A quantum dot of 19 unit cubes in four layers

Layer 1:
· · A · ·
· · B · ·
· · C · ·
· D E · ·

Layer 2:
· · · · ·
· · · · ·
· · F G ·
H I J K ·

Layer 3:
· · · · ·
· · · · ·
· · L M N
O P Q R ·

Layer 4:
· · · · ·
· · · · ·
· · · · ·
· · · S ·

Layers are stacked along z, with x to the right and y up the page. Bound the lowest eigenvalue λ of the continuum −∇² in the union of A to S, with ψ = 0 on its surface. Which shared faces matter most to the lower bound?

Bounds are rounded outwards (lower ones down, upper ones up). Gaps and losses come from the printed bounds.

Enlarging the dot lowers λ, so the enclosing 5×4×4 box gives λ ≥ π²(1/25 + 1/16 + 1/16) ≥ 1.628. The ball of the same volume 19, with a radius just under 1.6554, lies lower too (Faber–Krahn), so λ ≥ π²/1.6554² ≥ 3.601. Along a wall-to-wall chord of length ℓ, the kinetic energy is at least π²/ℓ² per unit probability. Summed over the axis-parallel chords through a point, 1/ℓ² is 1/16 + 1/9 + 1/4 = 61/144 in E, J, K, Q and R; 1/9 + 1/9 + 1/4 = 17/36 in L; 1/9 + 1/4 + 1/4 = 11/18 in F and M; 1/4 + 1/4 + 1/4 = 3/4 in G; 1/16 + 1/9 + 1 = 169/144 in C, I and P; 1/16 + 1/4 + 1 = 21/16 in H and O; and no less in A, B, D, N and S. So λ ≥ 61π²/144 ≥ 4.180.

A plane section, which costs at least its own lowest level (certified separately), can replace two of the chords. Each cube then pays for its section and for the chord normal to it.

normal | sections and their lower bounds | a cheapest cube | λ ≥
x | ABCEFJLQ 3.47; GKMRS 4.69; DIP 10.96; HO 12.33; N 19.73 | J: 3.47 + π²/16 | 4.08
y | DEHIJKOPQRS 2.26; CFGLMN 4.48; A, B 19.73 | E: 2.26 + π²/16 | 2.87
z | LMNOPQR 4.49; FGHIJK 4.69; ABCDE 9.31; S 19.73 | L: 4.49 + π²/9 | 5.58

The inscribed 2×2×2 box FGJKLMQR gives λ ≤ 3π²/4 ≤ 7.403. A better trial state mixes the normalized ground states of three boxes, each extended by zero: u₁ on FGJKLMQR (2×2×2, level 7.403), u₂ on CEFJLQ (1×2×3, level 13.44) and u₃ on DEIJPQ (2×1×3, level 13.44). Where they overlap, (∫uᵢuⱼ, ∫∇uᵢ·∇uⱼ) is (0.486, 2.94) for u₁u₂; (0.154, 0.170) for u₁u₃; (0.360, 2.18) for u₂u₃. These are rounded to the safe side, and ψ = 10u₁ + u₂ + 2u₃ has ∫ψ² ≥ 122.32 and ∫|∇ψ|² ≤ 881.82, so λ ≤ 7.210.

Hersch's method gives each shared face its own number p, and adds p∫ψ² over that face to the energy on one side and −p∫ψ² on the other, which changes nothing in total. Each cube then separates into intervals with these Robin coefficients at their ends (∞ at walls), and λ is at least the lowest cube's level. The table gives each interval's two coefficients and its ground state, with rounded constants and coordinates measured within the cube, and adds up the exact levels, each rounded down.

cube | x ends: ground state | y | z | level ≥
A | (∞, ∞): sin(πx) | (−3.6, ∞): sinh(3.59(1−y)) | (∞, ∞): sin(πz) | 9.86 − 12.93 + 9.86 = 6.79
B | (∞, ∞): sin(πx) | (−3.6, 3.6): exp(−3.6y) | (∞, ∞): sin(πz) | 9.86 − 12.96 + 9.86 = 6.76
C | (∞, ∞): sin(πx) | (−0.8, 3.6): sinh(0.204(1−y) + 0.057) | (∞, −1.9): sinh(1.80z) | 9.86 − 0.05 − 3.24 = 6.57
D | (∞, −2.1): sinh(2.03x) | (∞, ∞): sin(πy) | (∞, −0.8): sin(0.759z) | −4.12 + 9.86 + 0.57 = 6.31
E | (2.1, ∞): sin(2.31(1−x)) | (∞, 0.8): sin(1.96y) | (∞, −1.8): sinh(1.68z) | 5.33 + 3.83 − 2.82 = 6.34
F | (∞, 0.5): sin(1.84x) | (−0.4, ∞): sin(1.26(1−y)) | (1.9, 0.2): sin(1.18z + 0.56) | 3.37 + 1.59 + 1.39 = 6.35
G | (−0.5, ∞): sin(1.17(1−x)) | (0.1, ∞): sin(1.63(1−y)) | (∞, 0): sin(πz/2) | 1.35 + 2.66 + 2.46 = 6.47
H | (∞, −2.7): sinh(2.67x) | (∞, ∞): sin(πy) | (∞, 0.7): sin(1.92z) | −7.16 + 9.86 + 3.68 = 6.38
I | (2.7, −2.1): sinh(2.09x + 1.0) | (∞, ∞): sin(πy) | (0.8, 0.4): cos(1.03z − 0.66) | −4.38 + 9.86 + 1.06 = 6.54
J | (2.1, 0.5): sin(1.35x + 0.57) | (∞, 0.4): sin(1.79y) | (1.8, 0.2): sin(1.17z + 0.57) | 1.82 + 3.20 + 1.35 = 6.37
K | (−0.5, ∞): sin(1.17(1−x)) | (∞, −0.1): sin(1.50y) | (∞, 0.2): sin(1.69z) | 1.35 + 2.26 + 2.85 = 6.46
L | (∞, 0.1): sin(1.63x) | (−0.4, ∞): sin(1.26(1−y)) | (−0.2, ∞): sin(1.43(1−z)) | 2.66 + 1.59 + 2.05 = 6.30
M | (−0.1, 3.6): sin(1.17(1−x) + 0.31) | (0, ∞): cos(πy/2) | (0, ∞): cos(πz/2) | 1.37 + 2.46 + 2.46 = 6.29
N | (−3.6, ∞): sinh(3.59(1−x)) | (∞, ∞): sin(πy) | (∞, ∞): sin(πz) | −12.93 + 9.86 + 9.86 = 6.79
O | (∞, −2.1): sinh(2.03x) | (∞, ∞): sin(πy) | (−0.7, ∞): sin(0.921(1−z)) | −4.12 + 9.86 + 0.84 = 6.58
P | (2.1, −2.2): cosh(2.20x + 1.9) | (∞, ∞): sin(πy) | (−0.4, ∞): sin(1.26(1−z)) | −4.85 + 9.86 + 1.59 = 6.60
Q | (2.2, −0.1): sin(1.03x + 0.44) | (∞, 0.4): sin(1.79y) | (−0.2, ∞): sin(1.43(1−z)) | 1.07 + 3.20 + 2.05 = 6.32
R | (0.1, ∞): sin(1.63(1−x)) | (∞, 0): sin(πy/2) | (−0.2, 3.6): sin(1.09(1−z) + 0.30) | 2.66 + 2.46 + 1.19 = 6.31
S | (∞, ∞): sin(πx) | (∞, ∞): sin(πy) | (−3.6, ∞): sinh(3.59(1−z)) | 9.86 + 9.86 − 12.93 = 6.79

Hence λ ≥ 6.29, set by M, which beats the planes' 5.58. Subdividing tightens this. Each row below uses the optimal p on its grid for the lower bound, and Rayleigh–Ritz with piecewise triquadratic functions for the upper one. Graded parts grow as 1:3:5 from both ends.

parts per side | numbers p | functions | lower | upper | gap/upper | time
1 | 27 | 57 | 6.38 | 6.90 | 7.5% | 9 ms
2 equal | 336 | 787 | 6.53 | 6.81 | 4.1% | 60 ms
4 equal | 3168 | 7911 | 6.64 | 6.78 | 2.1% | 0.8 s
4 graded | 3168 | 7911 | 6.680 | 6.768 | 1.3% | 0.7 s
6 graded | 11232 | 28667 | 6.718 | 6.763 | 0.67% | 8.1 s

The undivided cubes give 6.385 with optimal p. Here one face at a time is held at p = 0, a plain Neumann cut, and the others are re-optimized.

face | size of its best p | λ ≥ | loss
I–J | 2.14 | 6.078 | 0.307
E–J | 1.77 | 6.154 | 0.231
M–N | 3.66 | 6.208 | 0.177
C–F | 1.96 | 6.211 | 0.174
R–S | 3.66 | 6.213 | 0.172
P–Q | 2.27 | 6.237 | 0.148
F–J | 0.40 | 6.319 | 0.066
F–G | 0.51 | 6.322 | 0.063
J–K | 0.52 | 6.322 | 0.063
D–E | 2.05 | 6.324 | 0.061
L–Q | 0.39 | 6.353 | 0.032
C–E | 0.78 | 6.370 | 0.015
B–C | 3.65 | 6.371 | 0.014
J–Q | 0.17 | 6.376 | 0.009

No other face costs more than the last row. The largest p, 3.66 at A–B (tied with two others), isn't the most needed: its two cubes hold <0.1% of the best trial state, and those of I–J hold 19%.